Exactly solvable pieces for the spin-3/2 Heisenberg model on a bond-depleted triangular lattice, J = (1, 1, 2/3, 1/2)

Spins 3/2 sit on an infinite triangular lattice with 1/5 of its bonds removed. Its 2D cell has five sites (A1, A2, B, C1, C2), and A1(1,0) is A1 shifted by (1,0) cells. Each cell's twelve bonds form four symmetry classes:
class 1, J₁ = 1: A1–A1(1,0), A2–A2(1,0) (making chains)
class 2, J₂ = 1: B–C1, B–C1(−1,0), B–C2, B–C2(−1,0) (making one-dimensional strands)
class 3, J₃ = 2/3: A1–C2(0,−1), A1–C2(−1,−1), A2–C1, A2–C1(−1,0) (making chains)
class 4, J₄ = 1/2: A1–A2, A1–A2(−1,0) (making chains)
H = Σ J Sᵢ·Sⱼ counts each bond once, with ħ = 1. Bound the ground-state energy per site, e.

Decimal bounds are rounded outwards (lower ones down, upper ones up). Gaps and percentages come from the printed numbers.

Let cₖ be the mean of ⟨S·S⟩ over class k. The classes have 2/5, 4/5, 4/5 and 2/5 bonds per site, so e = (2/5)c₁ + (4/5)c₂ + (8/15)c₃ + (1/5)c₄. An operator inequality on a small piece, averaged over its symmetry copies, constrains c₁, c₂, c₃ and c₄ in any state. Minimizing e under such constraints gives a lower bound. A piece's sites are numbered as listed, and a sum of spins shares its letter with its quantum number.

Single bonds allow −15/4 ≤ c₁, c₂, c₃, c₄ ≤ 9/4, so e ≥ −29/4, with the optimum c = (−15/4, −15/4, −15/4, −15/4).

Stars.
(a) On the four-arm star {A1, A1(1,0), A1(−1,0), C2(0,−1), C2(−1,−1)}, K = S₂+S₃+S₄+S₅ and T = S₁+K give S₁·K = (1/2)T(T+1) − (1/2)K(K+1) − 15/8, with minimum −21/2 at (K, T) = (6, 9/2) (next −9 at (5, 7/2), then −15/2 at (4, 5/2)). Its bonds 1–2, 1–3 (class 1) and 1–4, 1–5 (class 3) give 2c₁ + 2c₃ ≥ −21/2, which the last optimum's −15 violates.
(b) The four-arm star {B, C1, C2, C1(−1,0), C2(−1,0)} has the levels of (a). Its four bonds of class 2 give 4c₂ ≥ −21/2, which the last optimum's −15 violates.
(c) The four-arm star {C1, A2, B, A2(1,0), B(1,0)} has the levels of (a). Its bonds 1–3, 1–5 (class 2) and 1–2, 1–4 (class 3) give 2c₂ + 2c₃ ≥ −21/2, which the last optimum's −15 violates.
(d) On the six-arm star {A1, A2, A1(1,0), A1(−1,0), A2(−1,0), C2(0,−1), C2(−1,−1)}, K = S₂+…+S₇ and T = S₁+K give S₁·K = (1/2)T(T+1) − (1/2)K(K+1) − 15/8, with minimum −15 at (K, T) = (9, 15/2) (next −27/2 at (8, 13/2), then −12 at (7, 11/2)). Its bonds 1–3, 1–4 (class 1), 1–6, 1–7 (class 3) and 1–2, 1–5 (class 4) give 2c₁ + 2c₃ + 2c₄ ≥ −15, which the last optimum's −45/2 violates.
By (a), (b), (c) and (d), e = (1/10)(2c₁ + 2c₃) + (1/6)(4c₂) + (1/15)(2c₂ + 2c₃) + (1/10)(2c₁ + 2c₃ + 2c₄) ≥ −21/20 − 7/4 − 7/10 − 3/2 = −5, now at c = (−21/8, −21/8, −21/8, −9/4).

Simplices.
(e) On the triangle {A1, A1(1,0), C2(0,−1)}, T = S₁+S₂+S₃ gives S₁·S₂ + S₁·S₃ + S₂·S₃ = (1/2)T(T+1) − 45/8, with minimum −21/4 at T = 1/2 (next −15/4 at 3/2, then −5/4 at 5/2). Its bonds 1–2 (class 1) and 1–3, 2–3 (class 3) give c₁ + 2c₃ ≥ −21/4, which the last optimum's −63/8 violates.
(f) The triangle {A1, A2, A2(−1,0)} has the levels of (e). Its bonds 2–3 (class 1) and 1–2, 1–3 (class 4) give c₁ + 2c₄ ≥ −21/4, which the last optimum's −57/8 violates.
The new optimum also rests on a piece of an earlier kind.
(g) On the two-arm star {A1, A1(1,0), A1(−1,0)}, K = S₂+S₃ and T = S₁+K give S₁·K = (1/2)T(T+1) − (1/2)K(K+1) − 15/8, with minimum −6 at (K, T) = (3, 3/2) (next −9/2 at (2, 1/2), then −7/2 at (3, 5/2)). Its two bonds of class 1 give 2c₁ ≥ −6, which the last optimum's −21/4 satisfies.
By (g), (b), (e) and (f), e = (1/60)(2c₁) + (1/5)(4c₂) + (4/15)(c₁ + 2c₃) + (1/10)(c₁ + 2c₄) ≥ −1/10 − 21/10 − 7/5 − 21/40 = −33/8, now at c = (−3, −21/8, −9/8, −9/8).

Complete multipartite pieces gain nothing, as c = (−3, −21/8, −9/8, −9/8) still satisfies all 4 inequalities kept for these pieces, which aren't listed here.

Pieces with weighted inner bonds.
(h) On the bow tie {A1, A1(1,0), C2(0,−1), A1(−1,0), C2(−1,−1)}, K = S₂+S₃, L = S₄+S₅, M = K+L and T = S₁+M give 4S₁·M + 3S₄·S₅ + 3S₂·S₃ = 2T(T+1) − 2M(M+1) + (3/2)L(L+1) + (3/2)K(K+1) − 30, with minimum −69/2 at (K, L, M, T) = (1, 1, 2, 1/2), (1, 2, 3, 3/2) and (2, 2, 4, 5/2) (next −63/2), up to swapping like groups of sites. Its bonds 1–2, 1–4 (class 1) and 1–3, 1–5, 2–3, 4–5 (class 3), counted with their weights, give 8c₁ + 14c₃ ≥ −69/2, which the last optimum's −159/4 violates.
(i) On the three-triangle windmill {A1, A2, A2(−1,0), A1(1,0), C2(0,−1), A1(−1,0), C2(−1,−1)}, K = S₂+S₃, L = S₄+S₅, M = S₆+S₇, N = K+L+M and T = S₁+N give 4S₁·N + 3S₆·S₇ + 3S₄·S₅ + 3S₂·S₃ = 2T(T+1) − 2N(N+1) + (3/2)M(M+1) + (3/2)L(L+1) + (3/2)K(K+1) − 165/4, with minimum −195/4 at (K, L, M, N, T) = (1, 1, 1, 3, 3/2), (1, 1, 2, 4, 5/2), (1, 2, 2, 5, 7/2) and (2, 2, 2, 6, 9/2) (next −183/4), up to swapping like groups of sites. Its bonds 1–4, 1–6, 2–3 (class 1), 1–5, 1–7, 4–5, 6–7 (class 3) and 1–2, 1–3 (class 4), counted with their weights, give 11c₁ + 14c₃ + 8c₄ ≥ −195/4, which the last optimum's −231/4 violates.
(j) On the three-triangle windmill {A1, A1(1,0), C2(0,−1), A1(−1,0), C2(−1,−1), A2, A2(−1,0)}, K = S₂+S₃, L = S₄+S₅, M = S₆+S₇, N = K+L+M and T = S₁+N give 4S₁·N + 6S₆·S₇ + 3S₄·S₅ + 3S₂·S₃ = 2T(T+1) − 2N(N+1) + 3M(M+1) + (3/2)L(L+1) + (3/2)K(K+1) − 105/2, with minimum −57 at (K, L, M, N, T) = (1, 1, 0, 2, 1/2), (1, 1, 1, 3, 3/2), (1, 2, 0, 3, 3/2), (1, 2, 1, 4, 5/2) and others (next −54). Its bonds 1–2, 1–4, 6–7 (class 1), 1–3, 1–5, 2–3, 4–5 (class 3) and 1–6, 1–7 (class 4), counted with their weights, give 14c₁ + 14c₃ + 8c₄ ≥ −57, which the last optimum's −267/4 violates.
By (b), (h), (i) and (j), e = (1/5)(4c₂) + (11/840)(8c₁ + 14c₃) + (23/1260)(11c₁ + 14c₃ + 8c₄) + (17/2520)(14c₁ + 14c₃ + 8c₄) ≥ −21/10 − 253/560 − 299/336 − 323/840 = −1607/420, now at c = (−11/4, −21/8, −25/28, −3/4).

Trial states give upper bounds.
Put A2 and B down and A1, C1 and C2 up, reversing with each step along the second axis. Then 0 of 2, 4 of 4, 4 of 4 and 2 of 2 bonds are antiparallel, so c = (9/4, −9/4, −9/4, −9/4) and e ≤ −51/20 = −2.55.
On each antiparallel bond, with i up and j down, now apply exp(−2iθ SˣᵢSʸⱼ), and write s = sin θ, u = cos θ. These gates commute, and a partner of spin S shortens a site's mean spin by u^(2S). Summing 2S over a site's partners gives m = 12. With g = uᵐ⁻¹, a gated bond's ⟨S·S⟩ is multiplied by gᵢgⱼ + s(gᵢ + gⱼ), and any other's by u^(2S) for each partner that its ends don't share:
  c₁ = (9/4)u¹²
  c₂ = −(9/4)u²² − (9/2)su¹¹
  c₃ = −(9/4)u²² − (9/2)su¹¹
  c₄ = −(9/4)u²² − (9/2)su¹¹
At s = 0.1, c ≈ (2.1183, −2.4403, −2.4403, −2.4403) and e ≤ −2.8944.
Or isolate the triangles {C2(0,−1), A1, A1(1,0)} and {C1(0,1), A2(0,1), A2(1,1)} and the square {B, B(1,0), C1, C2}, repeated by (2,0) and (1,−1). Rotation-averaged ground states make all other bonds vanish. On {C2(0,−1), A1, A1(1,0)}, K = S₂+S₃ and T = S₁+K give (2/3)S₁·K + S₂·S₃ = (1/3)T(T+1) + (1/6)K(K+1) − 5, with minimum −53/12 at (K, T) = (1, 1/2). On {B, B(1,0), C1, C2}, K = S₁+S₂, L = S₃+S₄ and T = K+L give K·L = (1/2)T(T+1) − (1/2)L(L+1) − (1/2)K(K+1), with minimum −12 at (K, L, T) = (3, 3, 0). So e ≤ (−2 × 53/12 − 12)/10 = −25/12 < −2.0833.

Each row keeps the pieces above it, except in the last column. Gaps run from the exact fractions above to the −2.8944 of the gated state, relative to its magnitude.
pieces added | inequalities kept for these pieces (the strongest for each left side) | e ≥ | gap | e ≥ from these and single bonds
single bonds | 8 | −7.2500 | 150% | −7.2500
stars | 20 | −5.0000 | 73% | −5.0000
simplices | 2 | −4.1250 | 43% | −5.0500
complete multipartite pieces | 4 | −4.1250 | 43% | −5.9500
pieces with weighted inner bonds | 199 | −3.8262 | 32% | −4.2786
The last column also rests on:
  2c₁ + 2c₄ ≥ −12, from equal weights on the square {A1, A2, A1(1,0), A2(−1,0)} (opposite corners first)
  2c₂ + 2c₃ ≥ −12, from equal weights on the square {A1, B(0,−1), C2(0,−1), C2(−1,−1)} (opposite corners first)
  4c₂ ≥ −12, from equal weights on the square {B, B(1,0), C1, C2} (opposite corners first)
  3c₁ + 4c₂ + 4c₃ ≥ −93/4, from weights 3 (4–5) and 2 (1–2, 1–3, 1–4, 1–5) on the 5-site piece {C1, B, B(1,0), A2, A2(1,0)}
  3c₁ + 8c₂ + 8c₃ ≥ −153/4, from weights 4 (1–2, 1–3, 1–4, 1–5) and 3 (4–5) on the 5-site piece {C1, B, B(1,0), A2, A2(1,0)}
  8c₁ + 14c₄ ≥ −69/2, from weights 4 (1–2, 1–3, 1–4, 1–5) and 3 (2–3, 4–5) on the bow tie {A1, A2, A1(1,0), A1(−1,0), A2(−1,0)}
  for simplices, e = (1/30)c₁ + (4/5)c₂ + (4/15)(c₁ + 2c₃) + (1/10)(c₁ + 2c₄) ≥ −1/8 − 3 − 7/5 − 21/40 = −101/20
  for complete multipartite pieces, e = (1/5)c₁ + (1/10)(2c₁ + 2c₄) + (4/15)(2c₂ + 2c₃) + (1/15)(4c₂) ≥ −3/4 − 6/5 − 16/5 − 4/5 = −119/20
  for pieces with weighted inner bonds, e = (4/15)c₂ + (2/35)(3c₁ + 4c₂ + 4c₃) + (4/105)(3c₁ + 8c₂ + 8c₃) + (1/70)(8c₁ + 14c₄) ≥ −1 − 93/70 − 51/35 − 69/140 = −599/140
Of the inequalities kept in all rows together, 209 aren't printed above, as no bound in the table needs them.

So −3.8262 ≤ e ≤ −2.8944. The gated state leaves slack 0.7388 in (b), 17.2822 in (h), 18.3647 in (i) and 32.9696 in (j). Multiplied by 1/5, 11/840, 23/1260 and 17/2520, that is 16%, 24%, 36% and 24% of the gap of 0.9318. With e ≤ −2.8944, single bonds and the lettered inequalities force c₁ ≥ −3.000; −2.625 ≤ c₂ ≤ −1.460; −3.667 ≤ c₃ ≤ 1.183.

Varying J₄ alone also uses:
  c₁ + 4c₄ ≥ −39/4, from weights 2 (1–2, 1–3) and 1 (2–3) on the triangle {A1, A2, A2(−1,0)}
  2c₁ + 4c₄ ≥ −19/2, from weights 2 (3–4) and 1 (1–3, 1–4, 2–3, 2–4) on the braced square {A1(1,0), A2(−1,0), A1, A2}
  c₁ + 4c₂ + 4c₃ ≥ −75/4, from weights 2 (1–2, 1–3, 1–4, 1–5) and 1 (4–5) on the 5-site piece {C1, B, B(1,0), A2, A2(1,0)}
  3c₁ + 8c₂ + 8c₃ ≥ −153/4, as above
  10c₁ + 14c₃ + 8c₄ ≥ −48, from weights 4 (1–2, 1–3, 1–4, 1–5, 1–6, 1–7), 3 (4–5, 6–7) and 2 (2–3) on the three-triangle windmill {A1, A2, A2(−1,0), A1(1,0), C2(0,−1), A1(−1,0), C2(−1,−1)}
The bound is then a broken line:
J₄ | optimal c | e ≥
0 to 20/63 | (−3, −21/8, −3/4, −9/16) | −37/10 − (9/40)J₄
20/63 to 40/63 | (−11/4, −21/8, −25/28, −3/4) | −386/105 − (3/10)J₄
40/63 to 16/23 | (−69/44, −21/8, −69/44, −105/88) | −196/55 − (21/44)J₄
16/23 to 16/21 | (−3/4, −21/8, −15/8, −57/32) | −17/5 − (57/80)J₄
16/21 to 6/7 | (−3/4, −21/8, −7/4, −2) | −10/3 − (4/5)J₄
6/7 to 4/3 | (−1/20, −21/8, −41/20, −47/20) | −241/75 − (47/50)J₄
4/3 to 2 | (1/4, −21/8, −17/8, −5/2) | −47/15 − J₄